8 repelling beads joined by 7 springs into a tree

Classical beads a to h move in a plane. Each of the springs ab, bc, bg, bh, cd, de, df has the energy r²/2, and each of the 28 pairs of beads adds 1/r³, r being their distance. Springs can cross. Enclose the lowest energy E₀.

Bounds are rounded outwards (lower ones down, upper ones up), the best c down, and energies in other dimensions up. Unless stated otherwise, gaps come from the printed bounds.

For any w > 0, 1/r³ ≥ m(w) − wr²/2 with m = (5/2)(w/3)^(3/5), and equality at w = 3/r⁵. Giving each pair a weight w leaves Σ m(w) plus a quadratic form in the positions, with the matrix Ω = L − L(w), where L is the springs' graph Laplacian and L(w) that of the weights. So Ω ⪰ 0 proves E₀ ≥ Σ m(w).

Equal weights. The degrees are 1, 4, 2, 3, 1, 1, 1, 1, and det(λ − L) = λ(λ − 1)³(λ − 4)(λ³ − 7λ² + 10λ − 2). Its lowest nonzero root, 0.2384, must cover the eigenvalue 8w of L(w), so w = 0.0298 and E₀ ≥ 4.39.

Paths. There are 7, 10, 5, 6 pairs at graph distances D = 1, 2, 3, 4. Try w = c/D⁵. By Cauchy–Schwarz a pair's r² is at most D times the sum of r² along a shortest path, so it loads each spring there by c/D⁴, shared equally among such paths. The loads, divided by c, are
bc: 1 + 4/16 + 5/81 + 6/256 = 1.3352
cd: 1 + 3/16 + 5/81 + 6/256 = 1.2727
ab bg bh: 1 + 3/16 + 1/81 + 2/256 = 1.2077
de df: 1 + 2/16 + 1/81 + 3/256 = 1.1491
Loads up to 1 keep Ω ⪰ 0, so c ≈ 0.7490. The unrounded c gives m ≈ 1.0873, 0.1359, 0.0403, 0.0170 and E₀ ≥ 9.27. Testing Ω directly allows c = 0.8177, for 9.77.

Free weights. E is convex in the Gram matrix of the beads, so its minimum in 7 dimensions is easy to find, and its unrounded distances give the best w, here rounded down.
pairs | D | r | w | m | r in 2D
ab bg bh | 1 | 1.327 | 0.728 | 1.0689 | 1.34–1.35
bc | 1 | 1.366 | 0.631 | 0.9810 | 1.38
cd | 1 | 1.334 | 0.711 | 1.0539 | 1.34
de df | 1 | 1.298 | 0.814 | 1.1430 | 1.30
ac cg ch | 2 | 2.237 | 0.0534 | 0.2229 | 1.98–2.73
ag ah gh | 2 | 2.126 | 0.0691 | 0.2602 | 1.84–2.67
bd | 2 | 2.699 | 0.0209 | 0.1270 | 2.72
ce cf | 2 | 2.322 | 0.0444 | 0.1996 | 2.33
ef | 2 | 2.155 | 0.0646 | 0.2499 | 2.14
ad dg dh | 3 | 3.431 | 0.0063 | 0.0618 | 3.10–4.07
be bf | 3 | 3.588 | 0.00504 | 0.0541 | 3.62
ae af eg eh fg fh | 4 | 4.254 | 0.00215 | 0.0324 | 3.54–4.92
Ω has the diagonal 0.07, 1.154, 0.409, 0.621, 0.066, 0.066, 0.07, 0.07, and exact elimination finds only the positive pivots 0.07, 0.09, 0.09, 0.1, 0.0005, 0.0003, 0.0004. So E₀ ≥ 10.24. Weights of 14 digits (<0.01 s) give 10.24, and with the best of 150 descents in 2D,
10.24 ≤ E₀ ≤ 10.39.

Relative to the upper bound, the gap is 58% with equal weights, 11% with paths, 6.0% with the best c and 1.4% with free weights. The relaxed optimum spans 4 dimensions (numerically), with Σx² = 22.3, 2.32, 2.26, 2.26 along its principal axes. The trial has Σx² = 23.7, 5.85. Of the gap, from unrounded values, 0.1% is the quadratic form Ω, and the tangents lose 99.9%, led by the rows of ag (51.1%), ac (33.3%) and ae (7.8%). The best energies found in 1D (15.48) and in 3D (10.25) obey the same bound.